How few T2′ squares a good lower bound needs

Example 1: methyl hydroperoxide, in the valence orbitals of 6-31G

Methyl hydroperoxide (CH₄O₂, SMILES COO, with its heavy atoms numbered from the left). Its nuclei are fixed at these points, in Å:
C −0.194 1.15 0
O2 0.566 −0.026 0
O3 −0.321 −1.148 0
H4 −0.821 1.217 −0.894
H5 −0.821 1.217 0.894
H6 0.547 1.947 0
H7 0.294 −1.892 0
We keep 20 electrons in 16 localized RHF/6-31G valence orbitals, freeze 6 core electrons and leave out everything beyond the span of the intrinsic atomic orbitals (built on a minimal ANO-RCC basis). Filled in Hartree–Fock: 1 = σ(C–O2), 2 = σ(C–H4), 3 = σ(C–H5), 4 = σ(C–H6), 5 = sp(O2), 6 = p(O2), 7 = σ(O2–O3), 8 = sp(O3), 9 = p(O3), 10 = σ(O3–H7). Empty: 11 = σ*(C–O2), 12 = σ*(C–H4), 13 = σ*(C–H5), 14 = σ*(C–H6), 15 = σ*(O2–O3), 16 = σ*(O3–H7).

H is the Hamiltonian in these orbitals, defined by its integrals rounded to doubles, and E₀ is its lowest singlet energy, in this finite basis and not the continuum. Energies are in millihartree, measured from the Hartree–Fock energy, rounded to −189.71988 hartree. Hartree–Fock means the solution that our iterations reach, which need not be the lowest. Bounds are proved, rounding errors included, and other numbers are only computed. The bounds are rounded outwards, and the windows between them come from the printed numbers, as do percentages. A solve can stop short of its optimum, usually by under 0.1 millihartree, so two solves of the same program can differ slightly.

A lower bound L comes from a semidefinite program that writes H − L as a sum of squares, plus terms that vanish at this electron number and spin. The P, Q and G conditions supply the squares O†O in which O is a sum of terms a_p a_q (P), of terms a†_p a†_q (Q), or of terms a†_p a_q and a constant (G). The T2′ condition supplies (C + u)†(C + u) + (C + v)(C + v)†, whose three-body parts cancel. Here C is a sum of cubic terms a†_p a_q a_r, and u and v are sums of single annihilators. We use the doublet part of T2′, in which C has spin ½ and is a sum of terms E_pq a_r, where E_pq = a†_p↑ a_q↑ + a†_p↓ a_q↓. The dual program minimizes the energy over one- and two-electron density matrices that give the vanishing terms a zero mean and no allowed square a negative one. No real state need have these relaxed density matrices. A square's mean is a quadratic form in its coefficients, so each condition says that this form's matrix has no negative eigenvalue. To write it, we normal-order the terms with respect to Hartree–Fock, and count distinct products of spin-orbital operators as orthonormal.

An upper bound comes from a trial state, for which we try two or more choices of orbitals and starting point, suggested by a rough solve with T2′, and keep the most promising. Apart from the bound, we compute the state's second-order perturbation correction, from a random sample of its terms if there are too many to sum.

A selected-CI trial state of about 500,000 determinants in localized orbitals gives E₀ ≤ −166.0, and second-order perturbation theory would lower its energy by 0.02. P, Q and G give E₀ ≥ −204.2, so the window between the bounds is 38.2 wide.

With T2′ in full, E₀ ≥ −167.1, a window of 1.1. The certificate isn't unique, since a conserved quantity such as N̂ times an annihilator can be moved between C and u and v. We move all of those out of C, which makes its coefficients traceless. We count a doublet of squares as one, and call the sum of its squared coefficients its weight. The certificate then has 18 orthogonal T2′ squares that weigh over 1 millihartree, and their weights are 2300, 1900, 1400, 1300, 1200, 1200, 1000, 960, 900, 800, 670, 670, 640, 600, 420, 150, 120 and 4.7. That count can be set by how many squares our solver starts with (one for each orbital and four more), and need not be what the optimum requires.

A solver that stores the squares themselves pays for each one, so we now limit their number, and leave P, Q and G unlimited. The problem is no longer convex, so these bounds are proved but may not be the best at each rank. Each new square starts from a lowest eigenvector of the whole T2′ matrix at the present relaxed density matrices, and then all the squares are optimized again. We try the ranks 1 to 6, 8, 10 and 13, and stop early if we have 98.5% of the gain of T2′ in full. Eigenvalues are in thousandths. We rotate the squares among themselves so that their u and v are concentrated on few orbitals, and show their largest coefficients, in √hartree, for annihilators of spin up and with the doublet's whole weight. We show them up to rank 6, and at the last rank. E(p,q) is E_pq.

Rank 1. The lowest eigenvalues beforehand are −26.5, −26.0, −23.6, −22.9 and −21.8.
Square 1 weighs 2800 and is led by σ*(C–O2): v = 0.49 a4 + 0.46 a2 + 0.46 a3 + 0.17 a1 + …, u = 0.62 a11 + …, C = 0.17 E(11,12) a2 + 0.17 E(11,13) a3 + 0.16 E(5,5) a5 + …
This gives E₀ ≥ −190.4, a window of 24.4, and gains 13.8.

Rank 2. The lowest eigenvalues beforehand are −20.6, −15.9, −15.3, −15.3 and −14.9.
Square 1 weighs 5900: v = −0.06 a1 + 0.04 a7 − 0.04 a2 − 0.04 a3 + …, u = 0.17 a15 + …, C = −0.42 E(10,10) a7 + 0.42 E(14,14) a14 + 0.41 E(7,15) a7 + …
Square 2 weighs 2500 and is led by σ(C–H6): v = 0.75 a4 + 0.18 a3 + 0.17 a2 + …, u = 0.67 a11 + …, C = −0.22 E(13,3) a13 − 0.22 E(12,2) a12 + 0.14 E(1,11) a1 + …
This gives E₀ ≥ −180.4, a window of 14.4, and gains 10.0.

Rank 3. The lowest eigenvalues beforehand are −9.6, −8.3, −8.2, −7.9 and −7.5.
Square 1 weighs 5600: v = −0.07 a1 + 0.05 a7 − 0.05 a2 − 0.04 a3 + …, u = 0.13 a15 + …, C = 0.40 E(7,15) a7 − 0.35 E(10,10) a7 + 0.33 E(10,10) a8 + …
Square 2 weighs 2700 and is led by σ*(C–O2): v = −0.34 a2 − 0.32 a3 + …, u = 0.61 a11 + …, C = 0.20 E(1,11) a1 + 0.20 E(12,12) a2 + 0.19 E(13,13) a3 + …
Square 3 weighs 2000 and is led by σ*(C–H6): v = 0.78 a4 + 0.33 a2 + 0.33 a3 + …, u = 0.82 a14 + …, C = −0.14 E(14,14) a4 + 0.07 E(4,14) a4 + 0.07 E(11,13) a3 + …
This gives E₀ ≥ −175.7, a window of 9.7, and gains 4.7.

Rank 4. The lowest eigenvalues beforehand are −6.0, −5.6, −5.1, −4.9 and −4.7.
Square 1 weighs 5400: v = 0.04 a7 − 0.04 a2 − 0.04 a10 + …, u = 0.11 a15 − 0.03 a11 + …, C = 0.39 E(7,15) a7 − 0.38 E(10,10) a7 − 0.37 E(16,16) a7 + …
Square 2 weighs 2100 and is led by σ*(C–O2): v = −0.50 a2 − 0.45 a3 + …, u = 0.59 a11 + 0.20 a12 + 0.13 a13 + …, C = 0.21 E(12,12) a2 + 0.17 E(13,13) a3 − 0.13 E(13,3) a13 + …
Square 3 weighs 2100 and is led by σ(C–O2): v = 0.98 a1 + 0.35 a5 + …, u = −0.50 a15 + …, C = −0.15 E(8,8) a8 − 0.15 E(8,8) a15 − 0.12 E(8,15) a8 + …
Square 4 weighs 2000 and is led by σ(C–H6): v = 0.84 a4 + 0.29 a2 + 0.27 a3 + …, u = 0.80 a14 + …, C = −0.17 E(14,14) a4 − 0.09 E(14,4) a14 + 0.08 E(11,13) a3 + …
This gives E₀ ≥ −173.2, a window of 7.2, and gains 2.5.

Rank 5. The lowest eigenvalues beforehand are −4.1, −3.9, −3.5, −3.2 and −3.1.
Square 1 weighs 5000: v = −0.05 a3 − 0.03 a10 + …, u = 0.12 a15 − 0.05 a13 − 0.03 a11 + …, C = −0.41 E(10,10) a7 − 0.40 E(16,16) a7 − 0.39 E(13,13) a13 + …
Square 2 weighs 2200 and is led by σ(C–O2): v = 0.97 a1 + 0.40 a5 + …, u = −0.53 a15 + …, C = −0.16 E(8,8) a8 − 0.14 E(8,8) a15 + 0.11 E(16,10) a16 + …
Square 3 weighs 1900 and is led by σ*(C–H6): v = 0.82 a4 + 0.23 a3 + …, u = 0.92 a14 + …, C = −0.12 E(14,14) a4 + 0.09 E(4,4) a14 + 0.07 E(14,4) a4 + …
Square 4 weighs 1700 and is led by σ*(C–O2): v = −0.61 a3 − 0.22 a2 + …, u = 0.72 a11 + 0.19 a13 + …, C = −0.23 E(13,13) a13 − 0.11 E(6,6) a1 + 0.11 E(13,13) a3 + …
Square 5 weighs 1600 and is led by σ*(C–H4): v = −0.67 a2 + …, u = 0.92 a12 + …, C = 0.13 E(2,2) a12 + 0.11 E(13,13) a13 − 0.09 E(12,2) a12 + …
This gives E₀ ≥ −171.2, a window of 5.2, and gains 2.0.

Rank 6. The lowest eigenvalues beforehand are −2.9, −2.6, −2.4, −2.1 and −1.8.
Square 1 weighs 4200: v = 0.08 a7 + 0.07 a10 + 0.06 a3 + 0.06 a8 − 0.04 a4 + …, C = 0.44 E(10,10) a7 + 0.43 E(16,16) a7 − 0.36 E(16,16) a16 + …
Square 2 weighs 2100 and is led by σ(C–O2): v = 0.89 a1 + 0.35 a5 + 0.29 a3 + 0.21 a2 + …, u = −0.81 a11 + …, C = 0.10 E(6,6) a1 − 0.07 E(16,16) a7 − 0.07 E(5,5) a5 + …
Square 3 weighs 1800 and is led by σ*(C–H6): v = 0.66 a4 + 0.30 a1 + 0.23 a5 + …, u = 1.01 a14 + …, C = 0.12 E(4,4) a14 + 0.08 E(14,4) a4 − 0.08 E(14,14) a4 + …
Square 4 weighs 1700 and is led by σ*(C–H4): v = −0.66 a2 − 0.25 a4 + …, u = 0.99 a12 + …, C = 0.14 E(2,2) a12 − 0.10 E(12,2) a12 − 0.09 E(2,2) a2 + …
Square 5 weighs 1700 and is led by σ*(C–H5): v = −0.60 a3 − 0.33 a4 + …, u = 0.99 a13 + …, C = 0.14 E(3,3) a13 − 0.10 E(13,3) a13 − 0.08 E(3,3) a3 + …
Square 6 weighs 1600 and is led by σ*(O2–O3): v = −0.33 a5 − 0.19 a7 + 0.14 a10 − 0.13 a1 + …, u = 0.65 a15 + …, C = 0.20 E(7,15) a7 + 0.19 E(8,8) a8 − 0.16 E(8,8) a7 + …
This gives E₀ ≥ −169.4, a window of 3.4, and gains 1.8.

Rank 8. The lowest eigenvalues beforehand are −1.8, −1.3, −1.2, −1.2 and −1.0.
This gives E₀ ≥ −168.0, a window of 2.0, and gains 1.4.

Rank 10. The lowest eigenvalues beforehand are −0.78, −0.75, −0.71, −0.65 and −0.52.
Square 1 weighs 2100 and is led by σ(O3–H7): v = 0.96 a10 + 0.48 a8 + 0.27 a7 + …, u = 0.83 a16 + …, C = −0.08 E(16,16) a10 + 0.07 E(16,10) a10 + 0.07 E(9,9) a10 + …
Square 2 weighs 2000: v = 0.37 a7 + 0.20 a5 + …, u = 0.08 a15 + …, C = −0.21 E(10,10) a7 − 0.20 E(16,16) a7 − 0.18 E(8,8) a7 + …
Square 3 weighs 1800 and is led by σ(C–O2): v = 1.04 a1 + 0.55 a5 + 0.27 a7 + …, C = 0.11 E(6,6) a11 − 0.11 E(4,4) a11 − 0.11 E(14,14) a11 + …
Square 4 weighs 1600 and is led by σ*(C–H4): v = −0.40 a4 + 0.24 a8 + …, u = 1.05 a12 + …, C = 0.12 E(2,2) a12 + 0.08 E(12,2) a2 − 0.07 E(2,2) a2 + …
Square 5 weighs 1600 and is led by σ*(O2–O3): v = −0.50 a7 + …, u = 0.65 a15 + …, C = −0.24 E(9,9) a7 − 0.23 E(8,8) a7 − 0.22 E(10,10) a7 + …
Square 6 weighs 1500 and is led by σ*(C–H5): v = −0.41 a4 + …, u = 1.05 a13 + …, C = 0.12 E(3,3) a13 + 0.08 E(13,3) a3 − 0.07 E(3,3) a3 + …
Square 7 weighs 1500 and is led by σ*(C–H6): v = 0.40 a4 + 0.24 a8 + …, u = 1.04 a14 + …, C = 0.13 E(4,4) a14 + 0.08 E(14,4) a4 − 0.08 E(14,14) a4 + …
Square 8 weighs 1500 and is led by σ*(C–O2): v = 0.55 a5 + 0.27 a7 + …, u = 0.89 a11 + …, C = −0.10 E(6,6) a1 − 0.08 E(5,5) a1 + 0.08 E(5,5) a5 + …
Square 9 weighs 770 and is led by σ(C–H4): v = 0.73 a2 + 0.19 a4 − 0.16 a6 + …, C = −0.08 E(12,12) a2 + 0.06 E(2,12) a2 − 0.05 E(2,12) a12 + …
Square 10 weighs 770 and is led by σ(C–H5): v = 0.72 a3 + 0.19 a4 + 0.16 a6 + 0.15 a8 + …, u = −0.15 a16 + …, C = −0.08 E(13,13) a3 + 0.05 E(3,13) a3 − 0.05 E(3,3) a3 + …
This gives E₀ ≥ −167.6, a window of 1.6, and gains 0.4.

Of the 37.1 that T2′ can gain, rank 1 gets 37%, rank 3 gets 77% and rank 6 gets 94%.

Example 2: the molecule C₂H₅B (SMILES B1CC1), in the valence orbitals of 6-31G

The definitions and methods carry over from above, with every symbol now referring to this example.

The molecule C₂H₅B (SMILES B1CC1, with its heavy atoms numbered from the left). Its nuclei are fixed at these points, in Å:
B 0 0 0.983
C2 0.764 0 −0.348
C3 −0.764 0 −0.348
H4 0 0 2.137
H5 1.256 0.89 −0.719
H6 1.256 −0.89 −0.719
H7 −1.256 0.89 −0.719
H8 −1.256 −0.89 −0.719
We keep 16 electrons in 17 localized RHF/6-31G valence orbitals, freeze 6 core electrons and leave out everything beyond the span of the intrinsic atomic orbitals (built on a minimal ANO-RCC basis). Filled in Hartree–Fock: 1 = σ(B–C2), 2 = σ(B–C3), 3 = σ(B–H4), 4 = σ(C2–C3), 5 = σ(C2–H5), 6 = σ(C2–H6), 7 = σ(C3–H7), 8 = σ(C3–H8). Empty: 9 = p(B), 10 = σ*(B–C2), 11 = σ*(B–C3), 12 = σ*(B–H4), 13 = σ*(C2–C3), 14 = σ*(C2–H5), 15 = σ*(C2–H6), 16 = σ*(C3–H7), 17 = σ*(C3–H8).

Energies are in millihartree, measured from the Hartree–Fock energy, rounded to −103.22059 hartree.

A selected-CI trial state of about 500,000 determinants in localized orbitals gives E₀ ≤ −171.4, and second-order perturbation theory would lower its energy by 0.25. P, Q and G give E₀ ≥ −243.3, so the window between the bounds is 71.9 wide.

With T2′ in full, E₀ ≥ −173.3, a window of 1.9. The certificate then has 17 orthogonal T2′ squares that weigh over 1 millihartree, and their weights are 1800, 1500, 1400, 1300, 1200, 1100, 1100, 1000, 950, 920, 870, 780, 720, 570, 390, 290 and 180.

Rank 1. The lowest eigenvalues beforehand are −41.0, −39.0, −36.0, −35.9 and −33.4.
Square 1 weighs 5900: v = 0.03 a5 + 0.03 a6 + …, u = 0.04 a10 − 0.03 a13 + 0.03 a12 + …, C = −0.59 E(3,3) a3 − 0.32 E(14,5) a14 − 0.32 E(15,6) a15 + …
This gives E₀ ≥ −218.2, a window of 46.8, and gains 25.1.

Rank 2. The lowest eigenvalues beforehand are −22.9, −21.6, −20.8, −19.0 and −18.4.
Square 1 weighs 6000: v = −0.03 a5 − 0.03 a6 − 0.02 a3 + …, u = 0.06 a11 + …, C = 0.60 E(3,3) a3 + 0.34 E(15,6) a15 + 0.34 E(14,5) a14 + …
Square 2 weighs 2100 and is led by σ*(C2–C3): v = −0.66 a4 − 0.47 a1 − 0.43 a2 + …, u = 0.87 a13 + …, C = 0.07 E(13,4) a4 + 0.06 E(10,1) a10 + 0.05 E(8,8) a2 + …
This gives E₀ ≥ −203.8, a window of 32.4, and gains 14.4.

Rank 3. The lowest eigenvalues beforehand are −18.8, −16.2, −15.7, −15.1 and −14.1.
Square 1 weighs 5900: v = 0.03 a4 + …, u = 0.05 a10 + 0.02 a12 + …, C = −0.51 E(3,3) a3 + 0.32 E(16,16) a7 + 0.32 E(17,17) a8 + …
Square 2 weighs 2200 and is led by σ*(C2–C3): v = −0.70 a4 − 0.46 a1 − 0.40 a2 + …, u = 0.87 a13 + …, C = −0.09 E(16,11) a16 − 0.08 E(17,11) a17 + 0.08 E(4,4) a13 + …
Square 3 weighs 1800 and is led by σ*(B–C3): v = −0.39 a1 + 0.23 a4 + …, u = 0.80 a11 + …, C = 0.13 E(17,17) a17 + 0.13 E(16,16) a16 − 0.11 E(17,8) a17 + …
This gives E₀ ≥ −195.7, a window of 24.3, and gains 8.1.

Rank 4. The lowest eigenvalues beforehand are −12.4, −11.7, −10.9, −10.9 and −9.5.
Square 1 weighs 6000: v = 0.06 a3 − 0.03 a1 + 0.02 a4 + …, u = 0.03 a12 + …, C = −0.61 E(12,12) a3 − 0.44 E(12,3) a12 − 0.43 E(3,3) a3 + …
Square 2 weighs 2200 and is led by σ*(B–C3): v = 0.72 a4 + 0.47 a2 + 0.30 a1 + 0.20 a7 + …, u = 0.91 a11 + …, C = 0.10 E(17,17) a17 + 0.10 E(16,16) a16 − 0.08 E(17,8) a17 + …
Square 3 weighs 1900 and is led by σ*(C2–C3): v = −0.51 a1 − 0.26 a6 − 0.24 a5 + 0.21 a7 + …, u = 0.90 a13 + …, C = −0.11 E(14,14) a10 − 0.10 E(5,5) a10 + 0.08 E(16,16) a16 + …
Square 4 weighs 1600 and is led by σ*(B–C2): v = −0.35 a2 − 0.25 a3 + 0.22 a6 + 0.20 a5 + …, u = 0.92 a10 + …, C = 0.13 E(12,3) a12 + 0.07 E(5,5) a6 + 0.07 E(5,5) a13 + …
This gives E₀ ≥ −188.9, a window of 17.5, and gains 6.8.

Rank 5. The lowest eigenvalues beforehand are −8.9, −8.7, −8.5, −7.5 and −6.9.
Square 1 weighs 5500: v = 0.04 a3 − 0.02 a1 + …, u = 0.03 a14 + 0.02 a17 + 0.02 a12 + …, C = −0.64 E(12,12) a3 − 0.44 E(3,3) a3 − 0.41 E(12,3) a12 + …
Square 2 weighs 2000 and is led by σ*(B–C3): v = 0.51 a7 + 0.50 a4 + 0.45 a2 + 0.24 a1 + …, u = 0.95 a11 + …, C = −0.07 E(12,3) a12 + 0.07 E(11,2) a2 + 0.07 E(17,17) a17 + …
Square 3 weighs 1800 and is led by σ*(C2–C3): v = −0.44 a1 − 0.40 a5 + 0.27 a8 + 0.26 a7 + …, u = 0.94 a13 + …, C = 0.07 E(4,4) a13 − 0.07 E(16,4) a16 + 0.07 E(13,4) a4 + …
Square 4 weighs 1800 and is led by σ(C2–C3): v = 0.50 a4 − 0.18 a7 + 0.18 a1 + 0.15 a6 + …, u = 0.34 a9 + …, C = 0.27 E(12,3) a12 + 0.18 E(15,6) a15 + 0.17 E(14,5) a14 + …
Square 5 weighs 1600 and is led by σ*(B–C2): v = 0.48 a5 + 0.29 a6 − 0.26 a2 + …, u = 0.97 a10 + …, C = 0.07 E(12,3) a12 + 0.07 E(10,1) a1 + 0.06 E(15,15) a15 + …
This gives E₀ ≥ −185.7, a window of 14.3, and gains 3.2.

Rank 6. The lowest eigenvalues beforehand are −7.8, −7.2, −5.9, −5.6 and −5.4.
Square 1 weighs 4600: v = 0.06 a3 − 0.04 a7 + 0.04 a2 + 0.03 a5 + …, u = 0.03 a14 + …, C = −0.57 E(12,12) a3 − 0.48 E(3,3) a3 + 0.45 E(14,14) a14 + …
Square 2 weighs 2000 and is led by σ*(B–C3): v = 0.56 a7 + 0.42 a4 + 0.38 a8 + 0.38 a2 + …, u = 0.92 a11 + …, C = −0.10 E(12,3) a12 + 0.06 E(11,2) a2 + 0.06 E(2,2) a11 + …
Square 3 weighs 1900 and is led by σ*(C2–H6): v = −0.71 a6 − 0.27 a1 − 0.26 a4 + …, u = 0.99 a15 + …, C = −0.09 E(15,6) a15 + 0.08 E(15,15) a6 − 0.08 E(6,15) a6 + …
Square 4 weighs 1800 and is led by σ(C2–C3): v = 0.53 a4 − 0.18 a3 + …, u = 0.13 a9 + …, C = 0.35 E(12,3) a12 + 0.24 E(16,7) a16 + 0.20 E(14,5) a14 + …
Square 5 weighs 1800 and is led by σ*(C2–C3): v = −0.58 a5 − 0.37 a1 + 0.30 a8 − 0.19 a4 + …, u = 0.93 a13 + …, C = 0.08 E(4,4) a13 + 0.07 E(14,4) a14 + 0.07 E(13,4) a4 + …
Square 6 weighs 1700 and is led by σ*(B–C2): v = −0.40 a2 − 0.36 a1 + 0.35 a5 − 0.29 a4 + …, u = 0.96 a10 + …, C = 0.07 E(10,1) a1 + 0.06 E(9,9) a1 + 0.06 E(12,12) a10 + …
This gives E₀ ≥ −182.3, a window of 10.9, and gains 3.4.

Rank 8. The lowest eigenvalues beforehand are −6.3, −5.3, −4.3, −4.2 and −3.9.
This gives E₀ ≥ −177.1, a window of 5.7, and gains 5.2.

Rank 10. The lowest eigenvalues beforehand are −2.3, −2.1, −1.9, −1.9 and −1.8.
This gives E₀ ≥ −174.5, a window of 3.1, and gains 2.6.

Rank 13. The lowest eigenvalues beforehand are −1.2, −1.1, −1.0, −0.9 and −0.8.
Square 1 weighs 1700 and is led by σ*(B–H4): u = 1.22 a12 + …, C = 0.14 E(3,3) a12 − 0.09 E(12,3) a12 − 0.08 E(12,12) a3 + …
Square 2 weighs 1600 and is led by σ*(C3–H7): v = −0.32 a8 + …, u = 1.14 a16 + …, C = 0.12 E(7,7) a16 + 0.09 E(16,7) a7 − 0.06 E(16,16) a7 + …
Square 3 weighs 1600 and is led by σ*(C2–H6): v = −0.23 a5 − 0.23 a8 + …, u = 1.14 a15 + …, C = 0.11 E(6,6) a15 + 0.09 E(15,6) a6 − 0.07 E(6,6) a6 + …
Square 4 weighs 1500 and is led by σ*(C2–H5): u = 1.15 a14 + …, C = 0.13 E(5,5) a14 + 0.08 E(14,5) a5 − 0.06 E(14,5) a14 + …
Square 5 weighs 1500 and is led by σ*(C3–H8): u = 1.14 a17 + …, C = 0.13 E(8,8) a17 + 0.08 E(17,8) a8 − 0.06 E(8,8) a8 + …
Square 6 weighs 1400 and is led by σ*(B–C3): u = 1.07 a11 + …, C = 0.11 E(3,3) a2 + 0.10 E(12,12) a2 + 0.10 E(9,9) a2 + …
Square 7 weighs 1400 and is led by σ*(B–C2): u = 1.07 a10 + …, C = 0.11 E(3,3) a1 + 0.10 E(12,12) a1 + 0.10 E(9,9) a1 + …
Square 8 weighs 1400 and is led by σ*(C2–C3): u = 1.04 a13 + …, C = −0.10 E(7,7) a4 − 0.10 E(8,8) a4 + 0.10 E(5,5) a4 + …
Square 9 weighs 1200 and is led by σ(C2–C3): v = 0.71 a4 + 0.50 a2 + 0.48 a1 + 0.22 a8 + 0.16 a5 + …, C = −0.05 E(11,11) a2 − 0.05 E(10,10) a1 − 0.05 E(13,13) a4 + …
Square 10 weighs 850 and is led by σ(C2–H6): v = 0.70 a6 + …, u = −0.37 a9 + …, C = −0.16 E(15,15) a6 − 0.11 E(6,6) a6 + 0.05 E(3,3) a6 + …
Square 11 weighs 830 and is led by σ(C3–H7): v = 0.69 a7 + 0.21 a8 + …, u = −0.33 a9 + …, C = −0.10 E(16,16) a7 − 0.08 E(3,3) a9 − 0.08 E(12,12) a9 + …
Square 12 weighs 760 and is led by σ(C2–H5): v = 0.62 a5 − 0.43 a8 + 0.16 a1 − 0.13 a2 + …, C = −0.11 E(14,14) a5 + 0.07 E(17,17) a8 − 0.07 E(5,5) a5 + …
Square 13 weighs 660 and is led by σ(B–H4): v = 0.59 a3 − 0.22 a8 + 0.20 a1 + 0.17 a2 + …, u = −0.18 a9 + …, C = −0.10 E(12,12) a3 − 0.07 E(3,3) a3 − 0.04 E(9,9) a3 + …
This gives E₀ ≥ −173.7, a window of 2.3, and gains 0.8.

Of the 70.0 that T2′ can gain, rank 1 gets 36%, rank 4 gets 78% and rank 8 gets 95%.